A lower bound from overlapping impurity models for the olympicenyl cation in the Hubbard model

The neutral parent is C₁₉H₁₁, with the SMILES [CH]1C=Cc2ccc3ccc4cccc5cc1c2c3c45. Its 19 carbons, numbered in that order, have one π orbital each, and the 23 bonds are 1–2–…–19, 1–16, 4–17, 7–18, 10–19 and 14–19. The Hamiltonian is H = −t Σ hᵢⱼ + U Σ nᵢ↑nᵢ↓, where hᵢⱼ = Σσ (c†ᵢσ cⱼσ + h.c.) hops along a bond. Here t = 1 and U = 3, so energies are in units of t.

We bound E₀, the lowest energy of this finite lattice model with 18 π electrons, by writing H as small impurity models plus free electrons.

Bounds are rounded outwards (lower ones down, upper ones up). Gaps and their percentages come from the printed numbers.

The Hückel levels are ±2.588, ±2.136, ±1.931, ±1.535, ±1.414, ±1.198, ±1, ±0.884, ±0.662 and 0, so 18 free electrons close a shell below a gap of 0.662. The best determinant found, which breaks spin symmetry with |n↑ − n↓| up to 0.57, gives −14.064 and a matrix-product state of bond dimension 320 gives E₀ ≤ −16.424. The difference, 2.360, serves as the correlation energy.

Let P be the spin-summed density matrix of free electrons at a temperature τ. For τ = 0.7, the best of seven tried for single atoms, the chemical potential is −0.16 and the occupations, each rounded from its full value, are 1.94, 1.89, 1.85, 1.75, 1.71, 1.63, 1.54, 1.48, 1.34, 0.89, 0.47, 0.37, 0.32, 0.25, 0.19, 0.16, 0.10, 0.07 and 0.04. In P, atom i is tied to just one other orbital, its bath fᵢ ∝ Σ Pᵢⱼcⱼ over j ≠ i. Since 3n↑n↓ = 1.5(n − 1)² + 1.5(n − 1), we take from H, for each atom, the two-orbital piece 1.5(nᵢ − 1)² − vΣσ(c†ᵢσfᵢσ + h.c.) + a(nᵢ − 1) + b(Σσ f†ᵢσfᵢσ − 1), with fᵢ normalized. What remains has no interaction, and the lowest energies of all the parts add up to a lower bound, although the fᵢ overlap. A piece's lowest energy is taken over all electron numbers. Below, fᵢ is row i of 100P, rounded and without its smallest entries, for the first of the equivalent atoms; v, a and b are tuned; and the slack is the piece's mean in the symmetry-averaged trial state less its bound.

atoms | fᵢ ∝ | v | a | b | energy ≥ | slack
1, 13 | 50c₂ + 46c₁₆ − 9c₄ − 4c₁₄ − 3c₁₈ | 0.49 | 0.61 | 0.32 | −0.4936 | 0.103
2, 12 | 50c₁ + 50c₃ − 9c₁₇ − 5c₁₅ − 4c₅ | 0.6 | 0.54 | 0.31 | −0.6709 | 0.075
3, 11 | 50c₂ + 46c₄ − 9c₁₆ − 5c₆ − 3c₁₈ | 0.51 | 0.58 | 0.34 | −0.5220 | 0.097
4, 10 | 46c₃ + 46c₅ + 43c₁₇ − 9c₁ − 8c₇ − 3c₁₅ − 3c₁₉ | 0.64 | 0.56 | 0.36 | −0.7380 | 0.103
5, 9 | 51c₆ + 46c₄ − 9c₁₈ − 5c₈ − 4c₂ − 3c₁₆ | 0.51 | 0.59 | 0.34 | −0.5225 | 0.091
6, 8 | 51c₅ + 46c₇ − 9c₁₇ − 5c₃ − 5c₉ − 3c₁₉ | 0.5 | 0.59 | 0.33 | −0.5069 | 0.093
7 | 46c₆ + 46c₈ + 43c₁₈ − 8c₄ − 8c₁₀ − 3c₁₄ − 3c₁₆ | 0.64 | 0.54 | 0.39 | −0.7361 | 0.113
14, 16 | 46c₁₃ + 46c₁₅ + 43c₁₉ − 9c₁₁ − 8c₁₇ − 4c₁ − 3c₇ − 3c₉ | 0.75 | 0.48 | 0.24 | −0.9337 | 0.101
15 | 46c₁₄ + 46c₁₆ − 8c₁₈ − 5c₂ − 5c₁₂ − 3c₄ − 3c₁₀ | 0.47 | 0.62 | 0.27 | −0.4646 | 0.120
17, 19 | 43c₄ + 43c₁₆ + 43c₁₈ − 9c₂ − 9c₆ − 8c₁₄ − 3c₈ − 3c₁₀ | 0.6 | 0.55 | 0.34 | −0.6699 | 0.107
18 | 43c₇ + 43c₁₇ + 43c₁₉ − 9c₅ − 9c₉ − 8c₁₅ − 3c₁ − 3c₃ − 3c₁₁ − 3c₁₃ | 0.73 | 0.53 | 0.23 | −0.9017 | 0.102

The 19 pieces add up to at least −12.2174. H's one-body matrix less theirs has eigenvalues e = −2.10687, −1.75558, −1.55102, −1.18207, −1.17148, −0.96846, −0.73667, −0.73081, −0.72853, −0.72686, −0.72633, −0.72524, −0.72401, −0.72190, −0.66828, −0.59094, −0.52869, −0.42209 and 0.02583, and the remainder is Σ e(n − 1) over those orbitals, plus (U/2)(18 − 19) = −1.5. With 18 electrons Σ e(n − 1) is at least −5.123, so E₀ ≥ −1.5 − 5.123 − 12.2174 = −18.8404. The 19 pieces' slacks add up to 1.875, which is 78% of the 2.4164 between this and the upper bound. The pieces take so much hopping that the gap at the Fermi level shrinks from 0.662 to almost nothing in the remainder.

With P unrounded, τ sets how far the baths reach. A piece can also be a bond with its baths (orthogonalized to it and each other), any one-body terms and tuned shares of U. Each bound is found and verified in about 0.6 s for atoms and 2.9 s for bonds, and gaps are shares of the correlation energy.

τ | neighbours' share of Σ Pᵢⱼ², i ≠ j | E₀ ≥ from 19 atoms | gap | E₀ ≥ from 23 bonds | gap
0.1 | 84% | −19.871 | 146% | −18.458 | 86%
0.2 | 88% | −19.577 | 134% | −18.269 | 78%
0.3 | 90% | −19.355 | 124% | −18.084 | 70%
0.5 | 94% | −19.014 | 110% | −17.776 | 57%
0.7 | 97% | −18.905 | 105% | −17.614 | 50%
1 | 99% | −18.978 | 108% | −17.556 | 48%
2 | 99.9% | −19.372 | 125% | −17.855 | 61%

Without baths, the bounds and gaps are −26.697 (435%) for atoms, −23.899 (317%) for bonds, −20.670 (180%) for triples and −18.715 (97%) for connected sets of four. At best, −17.556 ≤ E₀ ≤ −16.424. At other U, the best of those temperatures give:

U | best determinant | E₀ ≤ | τ | E₀ ≥ from atoms | gap | τ | E₀ ≥ from bonds | gap
2 | −18.140 | −19.266 | 0.5 | −20.789 | 135% | 0.7 | −20.027 | 68%
4 | −11.308 | −14.142 | 1 | −17.394 | 115% | 1 | −15.604 | 52%
8 | −6.664 | −9.083 | 2 | −13.654 | 189% | 2 | −11.385 | 95%